A particle in a polyiamond of 21 triangles

·· ▲A ▼B ▲C ·· ··
▲D ▼E ▲F ▼G ▲H ▼I
▼J ▲K ▼L ▲M ▼N ▲O
▲P ▼Q ▲R ▼S ▲T ▼U

These equilateral triangles of side 1 are joined along their common edges. Bound the lowest eigenvalue λ₁ of the continuum −∇² with hard walls. How much must be known about the higher levels?

Bounds are rounded outwards (lower ones down, upper ones up), and the tabulated levels μ are rounded down and Ritz values up. Gaps come from the printed bounds.

The area is 21√3/4, so Faber–Krahn gives λ₁ ≥ 1.998. Along the three lattice directions, chord lengths ℓ are at most (4, 4, 3) in F, G and L; (4, 3, 3) in E, H, K, M, N, Q and S; (3, 3, 3) in D, J and R. Each chord costs at least π²/ℓ², |∇ψ|² is 2/3 of the three squared derivatives' sum, and no triangle, listed or not, has a smaller Σ1/ℓ² than the first, so λ₁ ≥ (2π²/3)(1/16 + 1/16 + 1/9) ≥ 1.553.

Crouzeix–Raviart functions are linear on each triangle and match only at edge midpoints. Their lowest level μ obeys μu = 16u − 4s, where s sums u over the other edges of an edge's two triangles. By Collatz–Wielandt, the largest s/u for any positive u on the 25 inner edges bounds μ from below:

edge | u | s | s/u ≤
AB | 16 | 36 + 19 = 55 | 3.438
AE | 36 | 16 + 38 + 72 = 126 | 3.500
BC | 19 | 16 + 49 = 65 | 3.422
CG | 49 | 19 + 82 + 69 = 170 | 3.470
DE | 38 | 36 + 25 + 72 = 133 | 3.500
DJ | 25 | 38 + 48 = 86 | 3.440
EF | 72 | 36 + 38 + 82 + 96 = 252 | 3.500
FG | 82 | 49 + 72 + 96 + 69 = 286 | 3.488
FL | 96 | 72 + 82 + 85 + 97 = 336 | 3.500
GH | 69 | 49 + 82 + 40 + 69 = 240 | 3.479
HI | 40 | 69 + 69 = 138 | 3.450
HN | 69 | 69 + 40 + 83 + 49 = 241 | 3.493
JK | 48 | 25 + 85 + 56 = 166 | 3.459
KL | 85 | 96 + 48 + 56 + 97 = 297 | 3.495
KQ | 56 | 48 + 85 + 27 + 36 = 196 | 3.500
LM | 97 | 96 + 85 + 83 + 75 = 339 | 3.495
MN | 83 | 69 + 97 + 75 + 49 = 290 | 3.494
MS | 75 | 97 + 83 + 43 + 39 = 262 | 3.494
NO | 49 | 69 + 83 + 19 = 171 | 3.490
OU | 19 | 49 + 17 = 66 | 3.474
PQ | 27 | 56 + 36 = 92 | 3.408
QR | 36 | 56 + 27 + 43 = 126 | 3.500
RS | 43 | 75 + 36 + 39 = 150 | 3.489
ST | 39 | 75 + 43 + 17 = 135 | 3.462
TU | 17 | 19 + 39 = 58 | 3.412

So μ ≥ 16 − 4×7/2 = 2, from AE, DE, EF, FL, KQ and QR. Liu's bound 1/λ₁ ≤ 1/μ + (0.1893h)² allows for what such functions miss on triangles of side h. With h = 1 it gives λ₁ ≥ 1.866. From above, take a continuous piecewise linear ψ with these values on the lattice with h = 1/2, where dots lie on the wall:

         ·   ·   ·
       ·   4   4   ·
     ·   7  10   8   ·   ·   ·
   ·   8  14  16  11   4   ·
 ·   6  14  19  18  11   ·
   ·   9  17  19  16   8   ·
     ·  10  15  15  11   4   ·
   ·   3   7   8   7   4   ·
 ·   ·   ·   ·   ·   ·   ·

With Σψ² = 3861 and Σψψ′ = 9956 over neighbouring pairs, λ₁ ≤ 32(11583 − 9956)/(11583 + 9956) ≤ 2.418. On finer meshes, the same two methods give:

h | edges | μ | lower | upper | gap/upper | time
1/2 | 113 | 2.1996 | 2.157 | 2.409 | 10% | 20 ms
1/4 | 478 | 2.2505 | 2.239 | 2.315 | 3.3% | 30 ms
1/8 | 1964 | 2.267 | 2.264 | 2.288 | 1.0% | 60 ms
1/16 | 7960 | 2.27276 | 2.2720 | 2.2792 | 0.32% | 0.6 s (also bounding λ₂ to λ₅)

The finest mesh also proves λ₂ ≥ ρ = 5.09. For a normalized trial state u of energy Λ < ρ and a field σ with div σ = −Λu, let η² = ∫|σ − ∇u|². Lehmann–Goerisch gives 1/λ₁ ≤ 1/Λ + ρη²/(Λ²(ρ − Λ)).

degree | triangles | η² | lower | upper Λ | gap/upper | time
2 | 84 | 0.0105 | 2.264 | 2.2836 | 0.86% | 20 ms
4 | 84 | 0.0018 | 2.2734 | 2.2767 | 0.14% | 30 ms
2 | 152, graded | 0.00215 | 2.2736 | 2.27756 | 0.17% | 20 ms
4 | 220, graded | 9.7×10⁻⁶ | 2.275511 | 2.275529 | 0.00079% | 50 ms

Keep degree 4 without grading, whose lowest Ritz values are 2.2767, 5.104, 6.223 and 9.076. With n states, ρ must bound level n + 1 and exceed the n-th of these.

n | source of ρ | ρ | λ₁ ≥ | gap/2.2767
1 | two equal discs (Krahn–Szegő) | 3.99 | 2.2725 | 0.18%
1 | h = 1/2 | 4.75 | 2.2732 | 0.15%
1 | h = 1/4 | 5.00 | 2.2734 | 0.14%
1 | h = 1/16 | 5.09 | 2.2734 | 0.14%
2 | h = 1/16 | 6.19 | 2.2738 | 0.13%
4 | h = 1/16 | 9.80 | 2.2743 | 0.11%